The order of the low levels of two electrons on charges 1, 3/2, 3/2, 3/2 and 3/2 (centred tetrahedron, R = 1.5 bohr)

Two electrons move in the continuum around fixed point charges: X(2), X(3), X(4) and X(5) form a regular tetrahedron, at a distance R from X(1) at its centre, where R = 1.5. In atomic units Ĥ = h₁ + h₂ + 1/r₁₂, with h = −∇²/2 − 1/r_X(1) − (3/2)/r_X(2) − (3/2)/r_X(3) − (3/2)/r_X(4) − (3/2)/r_X(5). Energies omit the Coulomb energy among the centres, 4·(3/2)/1.5 + 6·(9/4)/2.4495 ≈ 9.511. The point group is Td, with X(1) at (0, 0, 0) and X(2) at (0.87, 0.87, 0.87) and the others placed by symmetry. Levels are numbered 1¹A₁, 2¹A₁, … in each sector. How much of their order can be proved?

Bounds are rounded outwards (lower ones down, upper ones up). Gaps come from the printed numbers.

The states of h below −1.2 are counted by the eigenvalues above 1 of its Birman–Schwinger kernel. Expanding that in 1425 Sturmians, with a bound on the rest, shows that eigenvalue number 27 is at most 0.961, so there are only 26: 4×a₁ + 5×t₂ + 2×e + t₁. Gaussian orbitals |i⟩ approximate those, and a₁ + t₂ more allow for correlation. Bounds on their residuals prove h ≥ Σ eᵢ|i⟩⟨i| − 1.2(1 − P), where P projects on all 30. These are the main ones used below, with their radius about the centre of charge, their mean inverse distance from each kind of centre (which shows where they sit) and their e:

orbital | √⟨r²⟩ | ⟨1/r_X(1)⟩ | ⟨1/r_X(2)⟩ | e
1a₁ | 1.19 | 1.25 | 0.69 | −4.410
1t₂ | 1.64 | 0.71 | 0.74 | −3.491
2a₁ | 1.88 | 1.05 | 0.62 | −2.666
2t₂ | 2.00 | 0.60 | 0.55 | −2.340
1e | 2.2 | 0.53 | 0.48 | −2.112
3a₁ | 2.7 | 0.45 | 0.49 | −1.784
3t₂ | 3.0 | 0.46 | 0.40 | −1.767

Without repulsion a configuration has its bare energy, the sum of its e. A state with an electron outside P is only known to lie above −4.410 − 1.2 = −5.610, a ceiling on every bound from these orbitals. Bazley's projection restores part of the repulsion: by Cauchy–Schwarz, 1/r₁₂ is at least the operator that is (Q r₁₂ Q)⁻¹ on a set Q of configurations and 0 elsewhere, so that replacement lowers every level. Here Q holds all 900 products, and the true Ĥ in the same space gives upper bounds (38 s). Each gap is relative to the level's distance below the one-electron ion at −4.409.

level | leading configuration (uncertified) | its bare energy | lower | upper | gap
1¹A₁ | (1a₁)² 96% | −4.410 − 4.410 = −8.820 | −8.094 | −8.055 | 1.1%
1³T₂ | 1a₁ 1t₂ 99% | −4.410 − 3.491 = −7.901 | −7.398 | −7.381 | 0.57%
1¹T₂ | 1a₁ 1t₂ 93% | −4.410 − 3.491 = −7.901 | −7.249 | −7.200 | 1.8%
1³A₁ | 1a₁ 2a₁ 98% | −4.410 − 2.666 = −7.076 | −6.571 | −6.548 | 1.1%
1³T₁ | (1t₂)² 99% | −3.491 − 3.491 = −6.982 | −6.539 | −6.523 | 0.76%
1¹E | (1t₂)² 96% | −3.491 − 3.491 = −6.982 | −6.538 | −6.521 | 0.80%
2¹A₁ | 1a₁ 2a₁ 77% | −4.410 − 2.666 = −7.076 | −6.472 | −6.381 | 4.6%
2¹T₂ | (1t₂)² 60% | −3.491 − 3.491 = −6.982 | −6.390 | −6.344 | 2.4%
2³T₂ | 1a₁ 2t₂ 98% | −4.410 − 2.340 = −6.750 | −6.270 | −6.249 | 1.1%
3¹A₁ | (1t₂)² 74% | −3.491 − 3.491 = −6.982 | −6.204 | −6.126 | 4.5%
3¹T₂ | 1a₁ 2t₂ 63% | −4.410 − 2.340 = −6.750 | −6.190 | −6.131 | 3.4%
1³E | 1a₁ 1e 97% | −4.410 − 2.112 = −6.522 | −6.082 | −6.057 | 1.5%
2¹E | 1a₁ 1e 92% | −4.410 − 2.112 = −6.522 | −6.059 | −6.024 | 2.2%
3³T₂ | 1a₁ 3t₂ 98% | −4.410 − 1.767 = −6.177 | −5.829 | −5.787 | 3.0%
4¹T₂ | 1a₁ 3t₂ 84% | −4.410 − 1.767 = −6.177 | −5.817 | −5.755 | 4.6%
2³A₁ | 1a₁ 3a₁ 94% | −4.410 − 1.784 = −6.194 | −5.814 | −5.788 | 1.9%
4¹A₁ | 1a₁ 3a₁ 86% | −4.410 − 1.784 = −6.194 | −5.796 | −5.756 | 3.0%
4³T₂ | 1t₂ 2a₁ 98% | −3.491 − 2.666 = −6.157 | −5.704 | −5.672 | 2.5%

The same calculation puts every other level at −5.620 or above, so exactly 4·1 + 2·2 + 6·3 + 1·6 + 5·9 = 77 states lie lower, counting each level's spin and spatial degeneracy. The proved order is 1¹A₁ < 1³T₂ < 1¹T₂ < 1³A₁ < {1³T₁, 1¹E} < {2¹A₁, 2¹T₂} < 2³T₂ < {3¹A₁, 3¹T₂} < {1³E, 2¹E} < {3³T₂, 4¹T₂, 2³A₁, 4¹A₁} < 4³T₂, with overlapping enclosures in braces. Repulsion puts 2³T₂ below 3¹A₁, although 1a₁ 2t₂ starts 0.232 above (1t₂)².

Separate Temple–Lehmann bounds with correlated Gaussians narrow 1¹A₁ to [−8.061454, −8.061339], 1³T₂ to [−7.3835591, −7.3835012], 1¹T₂ to [−7.209606, −7.209449], 2¹A₁ to [−6.4054, −6.4026] and 3¹A₁ to [−6.1458, −6.1407]. That sharpens the order to 1¹A₁ < 1³T₂ < 1¹T₂ < 1³A₁ < {1³T₁, 1¹E} < 2¹A₁ < 2¹T₂ < 2³T₂ < {3¹T₂, 3¹A₁} < {1³E, 2¹E} < {3³T₂, 4¹T₂, 2³A₁, 4¹A₁} < 4³T₂.

Where one configuration makes up at least half of both a triplet and a singlet of the same symmetry, the best of these enclosures test Hund's rule. The means are those of the pure configuration in each spin:

configuration | levels | ⟨r₁₂⟩ | ⟨1/r₁₂⟩ | singlet − triplet | lower level
1a₁ 1t₂ | 1³T₂, 1¹T₂ | 2.12, 1.65 | 0.533, 0.787 | [0.1738952, 0.1741101] | triplet
1a₁ 2a₁ | 1³A₁, 2¹A₁ | 2.10, 1.96 | 0.545, 0.794 | [0.1426, 0.1684] | triplet
1a₁ 2t₂ | 2³T₂, 3¹T₂ | 2.21, 2.14 | 0.520, 0.601 | [0.059, 0.139] | triplet
1a₁ 1e | 1³E, 2¹E | 2.38, 2.35 | 0.484, 0.530 | [−0.002, 0.058] | undecided
1a₁ 3t₂ | 3³T₂, 4¹T₂ | 3.04, 3.02 | 0.392, 0.442 | [−0.030, 0.074] | undecided
1a₁ 3a₁ | 2³A₁, 4¹A₁ | 2.79, 2.78 | 0.422, 0.450 | [−0.008, 0.058] | undecided